A donor in a flat parabolic wire and a perpendicular magnetic field

The confinement has ω_x = 2, and B = 4 lies along z. In effective atomic units and without spin, H = ½(p + A)² + 2x² − 1/r, with A = (0, 4x). Enclose E, the lowest level with even parity under (x, y) → (−x, −y), in the 2D continuum.

Bounds, including intermediate ones, are rounded outwards (lower ones down, upper ones up), and each ε up to which W ≥ 0 is proved is rounded down. Gaps and percentages come from the printed numbers.

Expanded, H = H₀ − 1/r with H₀ = ½p² + 10x² + 4x p_y. Its normal modes have Ω⁴ − 20Ω² = 0, or Ω = 0 and 4.472. So its spectrum in the sector starts at E₀ ≈ 2.236.

By the diamagnetic inequality, 0.45(p + A)² − 1/r ≥ −2/0.9. The rest of H is at least 0.374, so E ≥ −1.849. Giving 0.095p² to the attraction puts its level n = 1/2 at −2/0.19. Then H₀ − 0.095p² has Ω⁴ − 16.2Ω² = 0, or Ω = 0 and 4.025, so it's at least 2.012. Together, E ≥ −8.515. From above, the trial function e^(−λr) with n, m = 1/2, 0 has ⟨H⟩ = 0.5λ² − 2λ + 7.5/λ², and λ = 2.7 gives E ≤ −0.726.

To prove E ≥ ε, show that H − ε has no negative eigenvalue. For a share t of the kinetic energy, write H − ε = [t(p² + λ²)/2 − 1/r] + W. The bracket is diagonal in the Sturmians, which are Coulomb functions with the common exponent λ and ⟨1/r⟩ = 1. Its entries are tλn − 1, with n = radial nodes + |m| + ½, so only the first few are negative. If W ≥ 0, then W ≥ WP(PWP)⁻¹PW for any projector P (Aronszajn), and with P on a few Sturmians that leaves a finite matrix. For one function φ, with w = ⟨s, Wφ⟩ on each Sturmian s, the determinant changes sign, so that one negative eigenvalue is lifted, if ⟨φ, Wφ⟩ + Σw²/(tλn − 1) < 0. Sturmians left out of a table have w = 0.

Take t = 0.172, λ = 7 and ε = −2.24. Then H₀ − 0.086p² has Ω⁴ − 16.56Ω² = 0, or Ω = 0 and 4.069398, so it's at least 2.0346. That is at least ε + tλ²/2 = 1.974, so W ≥ 0. For the single Sturmian φ with n, m = 1/2, 0,
  Wφ = [2.898/r − 22.26 + 10x² + 4x p_y]φ.
The table has each operator's element between s and φ at λ = 1. By scaling, w is their sum with the weights −22.26/7 = −3.18, 10/7³ ≈ 0.029155 and 4/7 ≈ 0.57143, plus 2.898 for s = φ.
s (n, m) | overlap | x² | x p_y | w | tλn − 1 | w²/(tλn − 1)
1/2, 0 | 1/2 | 3/8 | 0 | 1.319 | −0.398 | −4.371
3/2, 0 | −1/2 | −9/8 | 0 | 1.557 | 0.806 | 3.008
5/2, 0 | 0 | 9/8 | 0 | 0.03280 | 2.01 | 5.4e-4
5/2, 2 | 0 | 5√6/16 | √6/8 | 0.1973 | 2.01 | 0.01937
5/2, −2 | 0 | 5√6/16 | −√6/8 | −0.1526 | 2.01 | 0.012
7/2, 0 | 0 | −3/8 | 0 | −0.01093 | 3.214 | 3.7e-5
7/2, 2 | 0 | −√30/16 | 0 | −0.009981 | 3.214 | 3.1e-5
7/2, −2 | 0 | −√30/16 | 0 | −0.009981 | 3.214 | 3.1e-5
The last column and ⟨φ, Wφ⟩ = 1.319 add up to −0.012 < 0. That lifts the bracket's only negative entry, so E ≥ −2.24.

A mixture φ = Σ c·s does better, at t = 0.18, λ = 6 and ε = −1.39. Then H₀ − 0.09p² has Ω⁴ − 16.4Ω² = 0, or Ω = 0 and 4.0497, so it's at least 2.0248. That covers ε + tλ²/2 = 1.85. With ⟨X⟩ for ⟨s, Xφ⟩ at λ = 6,
  w = ⟨s, Wφ⟩ = 4.92·n·c − 16.61⟨1⟩ + 10⟨x²⟩ + 4⟨x p_y⟩.
s (n, m) | c | ⟨1⟩ | ⟨x²⟩ | ⟨x p_y⟩ | w | tλn − 1 | w²/(tλn − 1)
1/2, 0 | 20 | 2.1667 | 0.067637 | −0.051031 | 13.683 | −0.46 | −407.01
3/2, 0 | −6 | −3.33333 | −0.258323 | 0.102062 | 8.9116 | 0.62 | 128.09
5/2, 0 | 1 | 1.41667 | 0.382965 | 0 | −7.4012 | 1.7 | 32.222
5/2, 2 | −1 | −0.41667 | 0.15187 | 1.2163 | 1.0048 | 1.7 | 0.594
5/2, −2 | 0 | 0 | 0.21263 | −1.6330 | −4.4057 | 1.7 | 11.418
7/2, 0 | 0 | −0.250000 | −0.275326 | −0.102062 | 0.99099 | 2.78 | 0.353
7/2, 2 | 0 | 0.18634 | −0.11817 | −0.72653 | −7.1829 | 2.78 | 18.559
7/2, −2 | 0 | 0 | −0.19969 | 0.91287 | 1.6546 | 2.78 | 0.985
9/2, 0 | 0 | 0 | 0.096864 | 0.051031 | 1.1728 | 3.86 | 0.356
9/2, 2 | 0 | 0 | 0.032538 | 0.19764 | 1.1159 | 3.86 | 0.323
9/2, −2 | 0 | 0 | 0.079605948 | −0.19764235 | 0.0054901 | 3.86 | 7.81e-6
9/2, 4 | 0 | 0 | −0.053370 | −0.42696 | −2.2415 | 3.86 | 1.30
11/2, 0 | 0 | 0 | −0.013817 | 0 | −0.13817 | 4.94 | 0.00386
11/2, 2 | 0 | 0 | −0.0023083 | 0 | −0.023083 | 4.94 | 1.08e-4
11/2, −2 | 0 | 0 | −0.012579 | 0 | −0.12579 | 4.94 | 0.00320
11/2, 4 | 0 | 0 | 0.017790 | 0 | 0.17790 | 4.94 | 0.00641
Here Σ cw = 211.8 and the last column sums to −212.8. Their total is negative, so E ≥ −1.39.

Now P takes all Sturmians with n ≤ N. The upper bound is Rayleigh–Ritz's in the same shells, with its own λ, and both are checked in interval arithmetic.
N | functions | λ | t | lower | upper | gap/binding | seconds, given λ
1/2 | 1 | 6.5 | 0.19 | −2.01 | −0.72 | 0.37 | 0.02
3/2 | 2 | 6 | 0.188 | −1.39 | −0.86 | 0.15 | 0.03
5/2 | 5 | 6 | 0.184 | −1.299 | −1.183 | 0.033 | 0.04
9/2 | 13 | 6 | 0.1826 | −1.2653 | −1.248 | 0.0049 | 0.05
13/2 | 25 | 6 | 0.1824 | −1.2615 | −1.2585 | 8.6e-4 | 0.07
19/2 | 50 | 6 | 0.1823 | −1.26050 | −1.26004 | 1.3e-4 | 0.04
27/2 | 98 | 6 | 0.182 | −1.260208 | −1.2601864 | 6.2e-6 | 0.1
39/2 | 200 | 8 | 0.1 | −1.26019040 | −1.26019022 | 5.1e-8 | 0.2
With E₀ ≈ 2.236067977, the binding energy obeys 3.49625819 ≤ E₀ − E ≤ 3.49625838, and relative gaps use its lower end. The earlier lower bounds fall short of the best upper one by 17% (diamagnetic inequality), 208% (shared kinetic energy), 28% (one-function projection) and 3.7% (mixture).

Perturbation theory from −2 adds 1.875 at first order, and −3975/1024 (|m| = 0) and −2893/1024 (|m| = 2) at second order. Its total, −6.83, is below the best lower bound by 159% of the binding energy.

Keeping only the lowest angular momenta, at N = 19/2 and the same λ, with t searched afresh:
max abs(m) | its weight in ψ at N = 39/2 (uncertified) | lower | upper
0 | 0.9617 | −1.359 | −0.88
2 | 0.0361 | −1.2680 | −1.226
4 | 0.0020 | −1.2618 | −1.2560
6 | 1.7e-4 | −1.26075 | −1.25956

At N = 19/2 and λ = 6, a small t leaves more Sturmians with tλn < 1, and a large t makes W ≥ 0 fail sooner:
t | 1/(tλ) | W ≥ 0 is proved up to ε = | lower
0.02 | 8.33 | 1.853 | −1.301
0.05 | 3.33 | 1.279 | −1.2643
0.1 | 1.67 | 0.321 | −1.2617
0.1823 | 0.914 | −1.260 | −1.26050
0.19 | 0.877 | −1.408 | −1.408

The best Ritz function's moments (uncertified), with the first trial's in brackets, are ⟨1/r⟩ ≈ 4.85 (5.40), ⟨x²⟩ ≈ 0.0915 (0.103), ⟨y²⟩ ≈ 0.111 (0.103) and ⟨L_z⟩ ≈ 0.0344 (0).

Other levels, bounded the same way:
sector | level | lower | upper | level − E ≥ | ≤
odd m | 1 | 1.2368 | 1.2369 | 2.4969 | 2.4971

The sector's lowest level of H + gx² is concave in g, and its slope is the mean ⟨x²⟩. So the chords between lower bounds at ±g and E ≤ −1.26019022 enclose that mean.
g | lower at g | lower at −g | mean ≥ | ≤
0.6 | −1.20641560 | −1.31630759 | 0.0896 | 0.0936
0.06 | −1.25471414 | −1.26568997 | 0.09126 | 0.09167
0.006 | −1.25964173 | −1.26073930 | 0.091415 | 0.091514